Bounds on the spin states of a tetrahedron of two-orbital ions with four electrons

The cluster has eight orbitals and four electrons, with model parameters in eV:
- ions A, B, C and D: orbitals a and b at ε = 0, with b raised by 0.5; U = 4, J = 0.8
Each atom has Σ εᵢnᵢ + U Σ nᵢ↑nᵢ↓, plus Kanamori's (U − 5J/2)nᵢnⱼ − 2J Sᵢ·Sⱼ + J(c†ᵢ↑c†ᵢ↓cⱼ↓cⱼ↑ + h.c.) for each pair of its orbitals. The hopping −t Σσ (c†ᵢσ cⱼσ + h.c.) has t = 1 for A(a)–B(a), B(a)–C(a), C(a)–D(a), A(a)–D(a), A(a)–C(a) and B(a)–D(a); t = 0.25 for A(b)–B(b), B(b)–C(b), C(b)–D(b), A(b)–D(b), A(b)–C(b) and B(b)–D(b).

E(S) is this finite model's lowest energy with total spin S. Which spin is lowest, and how much of the Hilbert space does a proof need?

Bounds are rounded outwards (lower ones down, upper ones up, after a tiny safety margin that can shift even round values). Unless stated otherwise, differences and percentages come from the printed numbers.

Write n(s) for an atom with n electrons and spin s. The atomic multiplets used below are
- A, B, C and D: 0(0) at 0; 1(1/2) at 0 and 0.5; 2(1) at 2.1; 2(0) at 3.557, 3.7 and 5.443; 3(1/2) at 8.5

Sort the states of spin S into classes by the multiplet on each atom, merging classes that differ by a symmetry of the bond pattern. If a state's parts have lengths xₖ, then ⟨H⟩ ≥ Σ fₖxₖ² − 2Σ τₖₗxₖxₗ, where fₖ is class k's atomic energy and τₖₗ, for l < k, is the norm of the hopping between two classes. So this comparison matrix's lowest eigenvalue bounds E(S) from below. H also conserves the parity of the electron count in each of {A(a), B(a), C(a), D(a)} and {A(b), B(b), C(b), D(b)}, so each parity sector can have its own matrix, and E(S) is at least the least of their bounds. Numerically a lowest state lies in (even, even) for S = 0 and 1 and (odd, odd) for S = 2. There the matrix has 17 classes for S = 0, 13 classes for S = 1 and four classes for S = 2, of which the table lists the main ones. Hopping within a class lowers f by the amount shown.

class | A B C D | f | τ to earlier rows, S = 0 | τ to earlier rows, S = 1 | τ to earlier rows, S = 2 | x² at the bound, S = 0 | true weight
1 | 1(1/2) 1(1/2) 1(1/2) 1(1/2) | 0 | – | – | no such state | 0.143 | <10⁻⁵
2 | 1(1/2) 1(1/2) 1(1/2) 1(1/2) | 0.5 | no such state | no such state | – | – | –
3 | 1(1/2) 1(1/2) 1(1/2) 1(1/2) | 1 | – | – | no such state | 0.158 | 0.264
4 | 1(1/2) 1(1/2) 1(1/2) 1(1/2) | 1.5 | no such state | no such state | – | – | –
5 | 2(1) 1(1/2) 1(1/2) 0(0) | 2.1 | no such state | no such state | 1.92 to 2, 1.43 within | – | –
6 | 2(1) 1(1/2) 1(1/2) 0(0) | 2.6 | 2.17 to 3, 1.88 within | 2.05 to 3, 2.19 within | no such state | 0.207 | 0.429
7 | 2(1) 1(1/2) 1(1/2) 0(0) | 3.1 | no such state | no such state | 1.92 to 4, 2.18 within | – | –
8 | 2(0) 1(1/2) 1(1/2) 0(0) | 3.557 | 3.03 to 1, 0.242 to 3, 0.210 to 6, 2.62 within | 2.47 to 1, 0.242 to 3, 0.210 to 6, 2.38 within | no such state | 0.188 | 0.008
9 | 2(0) 1(1/2) 1(1/2) 0(0) | 4.2 | 2.03 to 3, 1.08 to 6, 0.121 to 8, 1.62 within | 1.62 to 3, 0.927 to 6, 0.121 to 8, 1.62 within | no such state | 0.075 | 0.080
10 | 2(1) 2(1) 0(0) 0(0) | 4.2 | 2.50 to 6 | 2.29 to 6 | no such state | 0.026 | 0.061
11 | 2(0) 1(1/2) 1(1/2) 0(0) | 4.557 | 1.75 to 3, 1.51 to 6, 0.875 to 9, 0.543 within | 1.75 to 3, 1.51 to 6, 0.875 to 9, 0.351 within | no such state | 0.046 | 0.082
12 | 2(0) 1(1/2) 1(1/2) 0(0) | 5.443 | 1.68 to 1, 0.437 to 3, 0.379 to 6, 0.848 to 8, 0.219 to 9, 2.17 within | 1.37 to 1, 0.437 to 3, 0.379 to 6, 0.848 to 8, 0.219 to 9, 1.41 within | no such state | 0.067 | 0.013
13 | 2(1) 2(0) 0(0) 0(0) | 5.8 | no such state | 1.77 to 6, 1.77 to 9 | no such state | – | –
14 | 3(1/2) 1(1/2) 0(0) 0(0) | 9 | 1.73 to 6, 1.00 to 9, 1.73 to 10, 0.437 to 11, 0.500 within | 1.73 to 6, 1.00 to 9, 1.41 to 10, 0.379 to 11, 1.41 to 13, 0.500 within | no such state | 0.015 | 0.029
the rest | … | … | … | … | … | 0.075 | 0.034

With their entries unrounded, the whole matrices' lowest eigenvalues are at least −4.627, −4.240 and −1.339. Next, keep all states below a cut in f. Alone they give an upper bound. Keeping their coupling to the rest, whose own block is replaced by floors from its comparison matrix, gives a lower bound. For S = 0 the cuts keep 10, 68, 218, 326 and 332 of 336 states. The last row is a verified diagonalization, and the others took 1.1 s in all.

method | E(0) | E(1) | E(2)
classes by charge alone | ≥ −5.357 | ≥ −4.670 | ≥ −2.498
classes by multiplet | ≥ −4.627 | ≥ −4.548 | ≥ −2.128
classes by multiplet and parity | ≥ −4.627 | ≥ −4.548 | ≥ −2.128
cut at 1 eV | [−4.627, 0.001] | [−4.548, 0.001] | [−2.128, 0.001]
cut at 3 eV | [−4.627, −1.306] | [−4.134, −1.216] | [−0.734, −0.626]
cut at 6 eV | [−3.917, −3.143] | [−3.205, −2.683] | [−0.683, −0.682]
cut at 10 eV | [−3.810, −3.792] | [−3.183, −3.182] | [−0.683, −0.682]
cut at 16 eV | [−3.810, −3.804] | [−3.183, −3.182] | [−0.683, −0.682]
all states | [−3.8095, −3.8094] | [−3.1828, −3.1827] | [−0.6825, −0.6824]

For S = 0 the multiplet bound in the sector shown misses the last row's upper end by 0.8176 eV, or 21% of |E(0)|, which measures the gain from hopping. Making the true state's couplings between classes all negative accounts for 4% of the unrounded slack; that part is interference around loops of classes. The ground state is a singlet, and the triplet is 626.6 to 626.8 meV higher. Given its upper bound, the rows down to the cut at 6 eV already exclude the other spins shown.

With every hopping scaled, the bound by multiplet and parity and a numerical eigenvector give these brackets.

factor | E(0) | E(1) | E(2) | width/|E(0)|
0.25 | [−0.239, −0.185] | [−0.153, −0.128] | [−0.00001, 0.00001] | 29%
0.5 | [−1.143, −0.674] | [−1.139, −0.544] | [−0.116, 0.001] | 70%
1.5 | [−8.620, −7.281] | [−8.278, −6.245] | [−4.347, −2.258] | 18%
2 | [−12.757, −10.855] | [−12.108, −9.389] | [−6.601, −3.861] | 18%